When does a Dirac level dive? Critical couplings of the softened Coulomb field 1/(0.04 + √(r² + 0.0016))

In the continuum in three dimensions (ħ = c = 1, unit mass), the radial Dirac equations are G′ + κG/r = (1 + E − V)F and F′ − κF/r = (1 − E + V)G. Here V = −ζf, with f = 1/(0.04 + √(r² + 0.0016)). For κ = −1, 1 and −2, bound the ζ at which the lowest level reaches the lower continuum, E = −1. Errors are relative to that ζ.

Bounds are rounded outwards (lower ones down, upper ones up). Errors come from the printed numbers.

At E = −1, eliminating F leaves the form ∫[(G′ + κG/r)²/(ζf) + (2 − ζf)G²] dr, which is positive until the level dives. Completing the square with any y(r) gives ζ ≥ inf L, where L = (2 + y′ − 2κy/r)/((1 + y²)f). Setting the form to zero for a trial G, with averages in G², gives ζ ≤ (1 + √(1 + PK))/P, with P = ⟨f⟩ and K = ⟨(G′/G + κ/r)²/f⟩. From a simple start, and with coefficients from convex optimization, each step adds the term that does best and can be rounded and proved in interval arithmetic, with near ties going to the shorter formula. A few of the others, picked by rank, are compared with it, using unrounded and uncertified optima. The tables give L at a few radii, the lower bound's error, and the time to round and prove it. Errors are measured from the middle of a validated node count's interval.

Take κ = −1.
1. With y = 0.8, L = (2 + 1.6/r)/(1.64f) ≥ 1.48, tightest at r ≈ 0.20.
2. Adding ln(1 + 10r) removes 94% of the error. That gain would be 94% as large with r/(0.5 + r) and 63% with r/(0.1 + r). With y = 0.13 + 0.562 ln(1 + 10r), y′ + 2y/r = 0.26/r + 1.124(ln(1 + 10r)/r + 5/(1 + 10r)) and L ≥ 1.767, tightest at r ≈ 0.11 and 0.58.
3. Adding 1/(0.5 + r) removes 78% of the error. That gain would be 89% as large with e^(−20r) and 25% with r/(1 + r). With y = −2 + 1.187 ln(1 + 10r) + 1.0022/(0.5 + r), y′ + 2y/r = −4/r + 2.374(ln(1 + 10r)/r + 5/(1 + 10r)) + 4.0088(1 + r)/(r(1 + 2r)²) and L ≥ 1.7806, tightest at r ≈ 0.068 and 0.32.
4. Adding r/(0.01 + r²) removes 59% of the error. That gain would be 69% as large with r e^(−10r) and 9.4% with r/(0.2 + r). With y = −1.4 + 1.0174 ln(1 + 10r) + 0.7/(0.5 + r) + 0.0043r/(0.01 + r²), y′ + 2y/r = −2.8/r + 2.0348(ln(1 + 10r)/r + 5/(1 + 10r)) + 2.8(1 + r)/(r(1 + 2r)²) + 0.43(3 + 100r²)/(1 + 100r²)² and L ≥ 1.7829, tightest at r ≈ 0.10 and 0.42.
A node count gives 1.78447 < ζ < 1.78448.
step | L(0.03) | L(0.11) | L(0.25) | L(0.54) | L(1) | error | time
1 | 3.04 | 1.58 | 1.50 | 1.76 | 2.28 | 17% | 20 ms
2 | 2.074 | 1.767 | 1.777 | 1.767 | 1.787 | 0.98% | 50 ms
3 | 1.8203 | 1.7846 | 1.7817 | 1.7849 | 1.7894 | 0.22% | 0.2 s
4 | 1.8146 | 1.7830 | 1.7836 | 1.7832 | 1.7858 | 0.088% | 0.4 s
G = r e^(−4.6r) has P ≈ 3.47376 and K = ⟨4.6²/f⟩ ≈ 7.82116, so ζ ≤ 1.816 (1.8%). G = r^(3/2) e^(−6.8√r) has P ≈ 3.29506 and K = ⟨(0.5/r − 3.4/√r)²/f⟩ ≈ 6.95720, so ζ ≤ 1.7880 (0.20%).

Take κ = 1.
1. With y = −0.8, L = (2 + 1.6/r)/(1.64f) ≥ 1.48, tightest at r ≈ 0.20.
2. Adding 1/√r removes 90% of the error. That gain would be 92% as large with r/(0.05 + r). With y = 0.7 − 0.67/√r, y′ − 2y/r = −1.4/r + 1.675/r^(3/2) and L ≥ 2.001, tightest at r ≈ 0.080 and 0.43.
3. Adding r/√(0.04 + r²) removes 58% of the error. That gain would be 97% as large with r/(0.05 + r). With y = 2 − 0.949/√r − 0.93r/√(0.04 + r²), y′ − 2y/r = −4/r + 2.3725/r^(3/2) + 4.65(1 + 50r²)/(1 + 25r²)^(3/2) and L ≥ 2.036, tightest at r ≈ 0.053 and 0.27.
A node count gives 2.06169 < ζ < 2.06170.
step | L(0.03) | L(0.091) | L(0.21) | L(0.46) | L(1) | error | time
1 | 3.04 | 1.66 | 1.49 | 1.68 | 2.28 | 28% | 10 ms
2 | 2.264 | 2.004 | 2.045 | 2.004 | 2.366 | 2.9% | 80 ms
3 | 2.109 | 2.060 | 2.040 | 2.039 | 2.207 | 1.2% | 0.1 s
G = r² e^(−6.5r) has P ≈ 2.75526 and K = ⟨(3/r − 6.5)²/f⟩ ≈ 8.48653, so ζ ≤ 2.156 (4.6%). G = r^(7/2) e^(−16r^(1/3)) has P ≈ 2.57989 and K = ⟨(4.5/r − 16/(3r^(2/3)))²/f⟩ ≈ 6.86969, so ζ ≤ 2.0649 (0.16%).

Take κ = −2.
1. With y = 0.9, L = (2 + 3.6/r)/(1.81f) ≥ 2.64, tightest at r ≈ 0.29.
2. Adding ln(1 + 20r) removes 97% of the error. That gain would be 96% as large with 1/(0.5 + r). With y = 0.02 + 0.422 ln(1 + 20r), y′ + 4y/r = 0.08/r + 1.688(ln(1 + 20r)/r + 5/(1 + 20r)) and L ≥ 2.8907, tightest at r ≈ 0.11 and 0.45.
3. Adding r e^(−2r) removes 72% of the error. That gain would be 93% as large with r/(0.25 + r²). With y = 0.017 + 0.455 ln(1 + 20r) − 0.346r e^(−2r), y′ + 4y/r = 0.068/r + 1.82(ln(1 + 20r)/r + 5/(1 + 20r)) + 0.346(2r − 5)e^(−2r) and L ≥ 2.8964, tightest at r ≈ 0.17 and 0.69.
A node count gives 2.898664 < ζ < 2.898665.
step | L(0.07) | L(0.16) | L(0.32) | L(0.61) | L(1) | error | time
1 | 3.56 | 2.77 | 2.65 | 2.84 | 3.22 | 8.9% | 10 ms
2 | 2.9086 | 2.8940 | 2.8932 | 2.8951 | 2.9351 | 0.27% | 40 ms
3 | 2.9296 | 2.8964 | 2.8968 | 2.8966 | 2.8987 | 0.078% | 0.1 s
G = r² e^(−6.6r) has P ≈ 2.79091 and K = ⟨6.6²/f⟩ ≈ 18.3562, so ζ ≤ 2.948 (1.7%). G = r^(7/2) e^(−16r^(1/3)) has P ≈ 2.57989 and K = ⟨(1.5/r − 16/(3r^(2/3)))²/f⟩ ≈ 15.8908, so ζ ≤ 2.89954 (0.030%).

The local and trial bounds alone prove that κ = −1 dives before κ = 1, and prove that κ = 1 dives before κ = −2.